Entropy of a lattice gas with plaquette interactions

Each site of the infinite square lattice is empty (0) or occupied (1). Every 2×2 block has Boltzmann weight 1 with no particle, one particle, just a pair along x, just a diagonal pair or four particles; and is otherwise forbidden. Bound κ = lim Z^(1/N), where Z sums these weights on a rectangle of N sites with free boundaries. The entropy per site is ln κ.

Bounds are rounded outwards (lower ones down, upper ones up), and the gaps between them come from the printed numbers.

Let λₙ and μₙ be the growth factors of Z per row on an open strip and on a cylinder, with rows of n sites along x. Building Z column by column instead uses a matrix S that is symmetric, because the weights are mirror symmetric. It is also positive semidefinite, by Schur's product theorem, since the matrix of weights between the left and right sides of a plaquette is. Rayleigh's principle for S, with half of a strip as trial vector, gives κ^(n−m) ≥ λₙ/λₘ for any m < n, and tr Sⁿ gives κⁿ ≤ μₙ (Calkin–Wilf).

Each growth factor is the top eigenvalue of a transfer matrix T. Rows equivalent under spatial symmetry form one class. Entry (i, j) sums the weights of all rows of class j that can follow one of class i. Rows that are forbidden, or that nothing can follow, are left out.

Strip of 1, on 0, 1: T = [1 1; 1 1], so λ₁ = 2.
Strip of 2, on 00, 01, 11: T = [1 2 1; 1 1 0; 1 0 1] has the characteristic factor x² − 2x − 2, so λ₂ = 1 + √3 ≈ 2.7321. Closing it changes nothing, so μ₂ = λ₂.
Strip of 3, on 000, 001, 010, 011, 101, 111: T = [1 2 1 2 1 1; 1 1 1 1 0 0; 1 2 0 0 1 0; 1 1 0 0 0 0; 1 0 1 0 0 0; 1 0 0 0 0 1] has the characteristic factor x³ − 4x² − 3x + 8, so λ₃ ≈ 4.2635.
Cylinder of 3, on 000, 001, 011, 111: T = [1 3 3 1; 1 2 1 0; 1 1 0 0; 1 0 0 1] has the characteristic factor x³ − 4x² − 3x + 8, so μ₃ ≈ 4.2635.
Strip of 4, on 0000, 0001, 0010, 0011, 0101, 0110, 0111, 1001, 1011, 1111: T = [1 2 2 2 2 1 2 1 2 1; 1 1 2 1 1 1 1 0 0 0; 1 2 1 1 1 0 0 1 1 0; 1 1 1 1 0 0 0 0 0 0; 1 1 1 0 1 0 0 0 0 0; 1 2 0 0 0 0 0 1 0 0; 1 1 0 0 0 0 0 0 0 0; 1 0 2 0 0 1 0 0 0 0; 1 0 1 0 0 0 0 0 0 0; 1 0 0 0 0 0 0 0 0 1] maps (47, 29, 29, 18, 18, 18, 11, 18, 11, 8) to (323, 199, 199, 123, 123, 123, 76, 123, 76, 55), so 123/18 ≤ λ₄ ≤ 76/11. Numerically, λ₄ ≈ 6.8609.
Cylinder of 4, on 0000, 0001, 0011, 0101, 0111, 1111: T = [1 4 4 2 4 1; 1 3 2 1 1 0; 1 2 1 0 0 0; 1 2 0 1 0 0; 1 1 0 0 0 0; 1 0 0 0 0 1] maps (47, 29, 18, 18, 11, 8) to (323, 199, 123, 123, 76, 55), so 123/18 ≤ μ₄ ≤ 76/11. Numerically, μ₄ ≈ 6.8609.
Cylinder of 5, on 00000, 00001, 00011, 00101, 00111, 01011, 01111, 11111: T = [1 5 5 5 5 5 5 1; 1 4 3 3 2 2 1 0; 1 3 2 1 1 0 0 0; 1 3 1 2 0 1 0 0; 1 2 1 0 0 0 0 0; 1 2 0 1 0 0 0 0; 1 1 0 0 0 0 0 0; 1 0 0 0 0 0 0 1] maps (21, 13, 8, 8, 5, 5, 3, 2) to (233, 144, 89, 89, 55, 55, 34, 23), so 55/5 ≤ μ₅ ≤ 23/2. Numerically, μ₅ ≈ 11.092.
Cylinder of 6, on 000000, 000001, 000011, 000101, 000111, 001001, 001011, 001111, 010101, 010111, 011011, 011111, 111111: T = [1 6 6 6 6 3 12 6 2 6 3 6 1; 1 5 4 4 3 2 6 2 1 2 1 1 0; 1 4 3 2 2 1 2 1 0 0 0 0 0; 1 4 2 3 1 1 2 0 1 1 0 0 0; 1 3 2 1 1 0 0 0 0 0 0 0 0; 1 4 2 2 0 2 4 0 0 0 1 0 0; 1 3 1 1 0 1 1 0 0 0 0 0 0; 1 2 1 0 0 0 0 0 0 0 0 0 0; 1 3 0 3 0 0 0 0 1 0 0 0 0; 1 2 0 1 0 0 0 0 0 0 0 0 0; 1 2 0 0 0 1 0 0 0 0 0 0 0; 1 1 0 0 0 0 0 0 0 0 0 0 0; 1 0 0 0 0 0 0 0 0 0 0 0 1] maps (288, 178, 110, 110, 68, 110, 68, 42, 68, 42, 42, 26, 17) to (5169, 3194, 1974, 1974, 1220, 1974, 1220, 754, 1220, 754, 754, 466, 305), so 466/26 ≤ μ₆ ≤ 754/42. Numerically, μ₆ ≈ 17.945.

Each eigenvalue lies between a Rayleigh quotient and the largest ratio (Tv)ᵢ/vᵢ of a positive vector (Collatz–Wielandt), and what follows uses those enclosures unrounded, or the exact values. The table takes the best m, and gives the least gap so far in ln κ over the entropy, Δ ≈ 0.481 per site.
n | m | κ ≥ | κ ≤ | gap/Δ | time
2 | 1 | 1.3660 | 1.6529 | 40% | <0.01 s
3 | 2 | 1.5605 | 1.6216 | 8.0% | <0.01 s
4 | 3 | 1.6092 | 1.6185 | 1.2% | <0.01 s
5 | 4 | 1.6166 | 1.6181 | 0.19% | <0.01 s
6 | 5 | 1.61781 | 1.61805 | 0.031% | <0.01 s
7 | 6 | 1.617998 | 1.618036 | 0.0049% | <0.01 s
8 | 7 | 1.6180280 | 1.6180342 | 0.00080% | 0.01 s
9 | 8 | 1.6180329 | 1.6180341 | 0.00015% | <0.01 s
10 | 9 | 1.61803382 | 1.61803400 | 2.3×10⁻⁵% | 0.01 s
11 | 10 | 1.618033960 | 1.618033990 | 3.9×10⁻⁶% | 0.02 s
12 | 11 | 1.618033983875 | 1.618033988834 | 6.4×10⁻⁷% | 0.03 s

The trial vector may also weight the states 0, 1 along each side of the strip: (2, 1) lifts √(λ₃/λ₁) from 1.4600 to 1.5550, and (1, 0) lifts λ₄/λ₃ from 1.609210066290 to 1.618033988749. Strips and cylinders with rows along y give 1.617977 ≤ κ ≤ 1.618045 up to n = 10.

Altogether 1.618033988749 ≤ κ ≤ 1.618033988834, so 0.481211825059 ≤ ln κ ≤ 0.481211825112. With activities exp(∓0.0002) for state 1, μ₁₂ gives κ ≤ 1.617944551481 and κ ≤ 1.618123436920. By convexity, with κ ≥ 1.618033988749, its share ρ of the sites obeys 0.276383 ≤ ρ ≤ 0.276403.